Barta bounds for the 3pπ level of AlN¹⁹⁺ at R = 1

An electron in ℝ³ has H = −½Δ − 13/r_A − 7/r_B in atomic units, with A and B fixed 1 apart. With ξ = r_A+r_B and η = r_B−r_A, 3pπ is ρe^(iφ)f(ξ)g(η), in cylindrical ρ and φ, where f has one node and g has no node. We enclose its energy E without any integral.

Bounds are rounded outwards (lower ones down, upper ones up). Gaps come from the printed bounds.

For E = −2p², 2r_Ar_B(H−E) acts on fg as the sum of
X = −(ξ²−1)∂² − 4ξ∂ + p²(ξ²−1) − 20ξ and Y = −(1−η²)∂² + 4η∂ + p²(1−η²) − 6η.
X's second eigenvalue α and Y's lowest β grow with p and cancel at 3pπ, so α + β ≥ 0 at some p proves E ≥ −2p². Barta's inequality, applied between the nodes, keeps them within the ranges of Xf/f and Yg/g for trial functions with the right numbers of nodes. These ratios have poles unless Xf and Yg vanish at the nodes.

From below, take p = 2.71, t = (ξ−1)/(ξ+1) in [0,1), and f = (ξ+1)^(1.7) e^(−2.71ξ)h(t). Then Xf/f has the term (5.42×3.7 − 20)ξ ≥ 0.054, and the rest is −12.614 − 4.59t − [t(1−t)²h″ + (2 − 9.44t − 3.4t²)h′]/h. Put h = (t−0.2)exp(∫v dt) with v ≈ 0.0938, which makes Xf vanish at 0.2. That makes the rest
−2.8015 + 0.0237t + 0.1488t² − 0.0088t³,
which runs from −2.8015 at t = 0 to −2.6378 at 1. Adding the ξ term's 0.054, α ≥ −2.748.
Put g = exp(∫v dη) with v = 1.6 + 0.8η. Then Yg/g = 7.3441 − 6η − 7.3441η² − (1−η²)(3.36 + 2.56η + 0.64η²) + 4η(1.6 + 0.8η)
= 3.9841 − 2.16η − 1.4241η² + 2.56η³ + 0.64η⁴,
whose turning and end values are 2.8000 at η = −1, 4.4729 at −0.39, 2.7955 at 0.66 and 3.6000 at 1. So β ≥ 2.795, α + β ≥ 0.047, and E ≥ −2(2.71)² ≥ −14.69. Here and below, coefficients are shown rounded, but each step and value uses the exact ones.

From above, take p = 2.68, and f = (ξ+1)^(1.73) e^(−2.68ξ)h(t). Then Xf/f has the term (5.36×3.73 − 20)ξ ≤ −0.0072, and the rest is −12.7328 − 4.7229t − [t(1−t)²h″ + (2 − 9.26t − 3.46t²)h′]/h. Put h = (t−0.203)exp(∫v dt) with v = ℓ + (t−0.203)(−0.01), where ℓ ≈ 0.0867 has the least degree that makes Xf vanish at 0.203. That makes the rest
−3.0581 − 0.0874t − 0.0014t² − 0.0161t³ + 0.0020t⁴ − 0.0001t⁵,
which runs from −3.0581 at t = 0 to −3.1611 at 1. Adding the ξ term's −0.0072, α ≤ −3.065.
Put g = exp(∫v dη) with v = 2.03 + 0.23η. Then Yg/g = 7.1824 − 6η − 7.1824η² − (1−η²)(4.3509 + 0.9338η + 0.0529η²) + 4η(2.03 + 0.23η)
= 2.8315 + 1.1862η − 1.9644η² + 0.9338η³ + 0.0529η⁴,
whose turning and end values are −1.2000 at η = −1, 3.0548 at 0.45, 3.0216 at 0.85 and 3.0400 at 1. So β ≤ 3.055, α + β ≤ −0.01, and E ≤ −2(2.68)² ≤ −14.364.

At p = 2.71, α's floor −2.748 becomes −7.41 with the node 0.2 at 0.19 and −4.05 with the node 0.2 at 0.21. At p = 2.71, β's floor 2.795 becomes −2.80 without the coefficient 1.6 and −0.40 without the coefficient 0.8. Without (ξ+1)^(1.7), Xf/f would fall like −9.16ξ and give no bound.

Tuning p, the nodes and the polynomials in the two exponents, of the listed degrees in t and η, gives these bounds on E. It starts from a fit to the finite-difference results below. The slack is how far the floors lie under α and β at the true p.
degrees | lower | upper | gap/(−E) | slack under α, β | time
1, 0 | −23.5 | −11.3 | 85% | 0.004, 9 | 50 ms
1, 1 | −17.1 | −14.2 | 20% | 0.004, 3 | 60 ms
2, 2 | −14.62 | −14.39 | 1.6% | 0.0003, 0.3 | 60 ms
2, 3 | −14.454 | −14.416 | 0.26% | 0.0003, 0.05 | 60 ms
3, 4 | −14.4248 | −14.4210 | 0.026% | <10⁻⁶, 0.003 | 80 ms
4, 6 | −14.42277 | −14.42241 | 0.0025% | <10⁻⁶, 0.0002 | 0.1 s
5, 8 | −14.422656 | −14.422638 | 0.00012% | <10⁻⁶, 1×10⁻⁵ | 0.1 s

Finite differences, uncertified, give E ≈ −14.4226 and α = −β ≈ −3.020, with f vanishing at t ≈ 0.203. At degree 2, the best Yg/g touches its floor at −1.00 (weight 0.08) and 0.67 (weight 0.92), the weights being the Lagrange multipliers of the search for the highest floor. As a distribution these have ⟨η⟩ = 0.54 and ⟨η²⟩ = 0.49, against the true 0.59 and 0.43.